What does it cost to align the spins of Ba¹⁰⁺?

Ba¹⁰⁺ (palladium-like barium) has 46 electrons and a fixed nucleus, with H = Σᵢ(−½∇ᵢ² − 56/rᵢ) + W (continuum, nonrelativistic, atomic units), where W sums 1/rᵢⱼ over 1035 pairs. Bound the lowest energy E(S) at total spin S = 0, 3, 7, 10, 14, 17, 18, 22 and 23, and compare it with the ground state's, E₀.

Bounds, including those on the percentage cost of full polarization, are rounded outwards (lower ones down, upper ones up). Gaps and percentages come from the printed numbers.

The Hartree–Fock determinant [Kr] 4d¹⁰ ¹S gives E₀ ≤ −7858. A multiplet of spin S or more has a component with 23 + S electrons up and 23 − S down, which fill levels separately. Without W, shell n holds n² of each at −1568/n²:

S | up, by shell | down, by shell | Σ 1/(2n²) | E(S) ≥
0 | 1 + 4 + 9 + 9 | 1 + 4 + 9 + 9 | 57/16 | −11172
3 | 1 + 4 + 9 + 12 | 1 + 4 + 9 + 6 | 57/16 | −11172
7 | 1 + 4 + 9 + 16 | 1 + 4 + 9 + 2 | 57/16 | −11172
10 | 1 + 4 + 9 + 16 + 3 | 1 + 4 + 8 | 1577/450 | −10990
14 | 1 + 4 + 9 + 16 + 7 | 1 + 4 + 4 | 1513/450 | −10544
17 | 1 + 4 + 9 + 16 + 10 | 1 + 4 + 1 | 293/90 | −10210
18 | 1 + 4 + 9 + 16 + 11 | 1 + 4 | 161/50 | −10098
22 | 1 + 4 + 9 + 16 + 15 | 1 | 14/5 | −8781
23 | 1 + 4 + 9 + 16 + 16 | 0 | 58/25 | −7276

This already excludes S = 23 for the ground state. Smearing the 46 electrons to Gaussians of width s lowers their repulsion, and their difference from a screening charge (charges q shaped like exp(−r²/a²)) has a positive Coulomb energy. Dropping that square gives Onsager's inequality W ≥ Σᵢu(rᵢ) − D, with u(r) = maxₛ[Σq erf(r/√(a² + s²))/r − 1/(√(2π)s)] and D = ΣΣqq′/√(π(a² + a′²)). That leaves independent electrons, whose lowest levels we add up. In −½∇² − 56/r + u with no condition on the spin, (q, a) = (1.8, 0.027), (6, 0.078), (16.8, 0.21), (21.3, 0.62) gives D ≤ 2793.96 and, per electron, the lower bounds 1s² −1329.74, 2s² −212.32, 2p⁶ −201.78, 3s² −50.32, 3p⁶ −45.63, 3d¹⁰ −36.66, 4s² −14.66, 4p⁶ −12.88, 4d¹⁰ −9.68, so E₀ ≥ −5239.22 − 2793.96 ≥ −8034.

Refitting the screening for each S, and taking a determinant of that spin, brackets each excitation energy:

S | determinant | E(S) ≤ | E(S) ≥ | E(S) − E₀
0 | [Kr] 4d¹⁰ | −7858 | −8034 | 0 to 176
3 | [Kr] 4d⁷ 4f² 5s | −7848 | −8022 | 0 to 186
7 | [Ar] 3d¹⁰ 4s² 4p⁴ 4d⁵ 4f⁶ 5s | −7829 | −8000 | 0 to 205
10 | [Ar] 3d⁹ 4s 4p³ 4d⁵ 4f⁷ 5s 5p² | −7784 | −7950 | 0 to 250
14 | [Ar] 3d⁵ 4s 4p³ 4d⁵ 4f⁷ 5s 5p³ 5d³ | −7645 | −7799 | 59 to 389
17 | [Ne] 3s² 3p³ 3d⁵ 4s 4p³ 4d⁵ 4f⁷ 5s 5p³ 5d⁵ 5f | −7502 | −7645 | 213 to 532
18 | [Ne] 3s 3p³ 3d⁵ 4s 4p³ 4d⁵ 4f⁷ 5s 5p³ 5d⁵ 5f² | −7447 | −7586 | 272 to 587
22 | 1s² 2s 2p³ 3s 3p³ 3d⁵ 4s 4p³ 4d⁵ 4f⁷ 5s 5p³ 5d⁵ 5f⁶ | −6550 | −6653 | 1205 to 1484
23 | 1s 2s 2p³ 3s 3p³ 3d⁵ 4s 4p³ 4d⁵ 4f⁷ 5s 5p³ 5d⁵ 5f⁷ | −5174 | −5257 | 2601 to 2860

Here are the certificates for four of these rows. For S = 10, (q, a) = (2, 0.028), (7, 0.085), (17.6, 0.24), (18.9, 0.7) and D ≤ 2672.17 (the unrounded sum of self-energies near 57.0, 230, 515, 204 and cross terms near 177, 164, 60.9, 546, 212, 507). For S = 14, (q, a) = (2.3, 0.03), (8.1, 0.094), (17, 0.29), (18.1, 0.82) and D ≤ 2436.68 (the unrounded sum of self-energies near 70.3, 278, 398, 159 and cross terms near 213, 151, 57.2, 510, 200, 399). For S = 18, (q, a) = (2.3, 0.031), (9.1, 0.1), (16.7, 0.35), (17.5, 0.95) and D ≤ 2226.58 (the unrounded sum of self-energies near 68.1, 330, 318, 129 and cross terms near 226, 123, 47.8, 471, 188, 326). For S = 23, (q, a) = (2, 0.045), (6.4, 0.13), (16.8, 0.35), (20.8, 0.96) and D ≤ 1789.82 (the unrounded sum of self-energies near 35.5, 126, 322, 180 and cross terms near 105, 107, 48.8, 325, 155, 386). Lower bounds on the filled levels:

subshell | S = 10 | S = 14 | S = 18 | S = 23
1s | 1↑ 1↓ −1334.01 | 1↑ 1↓ −1344.71 | 1↑ 1↓ −1356.16 | 1↑ −1411.71
2s | 1↑ 1↓ −216.53 | 1↑ 1↓ −226.03 | 1↑ 1↓ −234.72 | 1↑ −261.69
2p | 3↑ 3↓ −206.08 | 3↑ 3↓ −215.86 | 3↑ 3↓ −224.91 | 3↑ −256.18
3s | 1↑ 1↓ −53.13 | 1↑ 1↓ −58.98 | 1↑ −64.72 | 1↑ −74.71
3p | 3↑ 3↓ −48.52 | 3↑ 3↓ −54.61 | 3↑ −60.57 | 3↑ −71.61
3d | 5↑ 4↓ −39.82 | 5↑ −46.60 | 5↑ −53.07 | 5↑ −65.45
4s | 1↑ −16.21 | 1↑ −18.62 | 1↑ −21.12 | 1↑ −24.53
4p | 3↑ −14.40 | 3↑ −16.80 | 3↑ −19.31 | 3↑ −22.94
4d | 5↑ −11.15 | 5↑ −13.52 | 5↑ −16.07 | 5↑ −19.82
4f | 7↑ −7.16 | 7↑ −9.38 | 7↑ −12.05 | 7↑ −15.41
5s | 1↑ −6.78 | 1↑ −7.50 | 1↑ −8.34 | 1↑ −9.23
5p | 2↑ −6.12 | 3↑ −6.79 | 3↑ −7.59 | 3↑ −8.50
5d | empty | 3↑ −5.57 | 5↑ −6.29 | 5↑ −7.12
5f | empty | empty | 2↑ −4.75 | 7↑ −5.30

So E(10) ≥ −5277.62 − 2672.17 ≥ −7950, E(14) ≥ −5362.12 − 2436.68 ≥ −7799, E(18) ≥ −5358.81 − 2226.58 ≥ −7586 and E(23) ≥ −3466.48 − 1789.82 ≥ −5257. As −7799 > −7858, every ground state of Ba¹⁰⁺ has S ≤ 13. S = 10 is not excluded: its determinant is 74 above the best one, but its gap is 166. Between neighbouring rows the bounds prove E(18) < E(22) and E(22) < E(23).

Each gap, split by evaluating the steps in the determinant, against its exchange energy X (uncertified):

S | gap | smearing loss | dropped square | the rest | X | gap/X
0 | 176 | 76 | 97 | 3 | 185 | 0.95
3 | 174 | 76 | 96 | 2 | 184 | 0.95
7 | 171 | 74 | 95 | 2 | 185 | 0.92
10 | 166 | 71 | 93 | 2 | 184 | 0.90
14 | 154 | 66 | 86 | 2 | 177 | 0.87
17 | 143 | 60 | 80 | 3 | 175 | 0.82
18 | 139 | 59 | 78 | 2 | 175 | 0.79
22 | 103 | 42 | 59 | 2 | 160 | 0.64
23 | 83 | 30 | 51 | 2 | 147 | 0.56

From S = 0 to 23 the antiparallel pairs, which no Fermi hole keeps apart, go from 529 to 0, and the smearing loss from 41% to 20% of X. Full polarization costs between 33.1% and 35.6% of the total binding energy.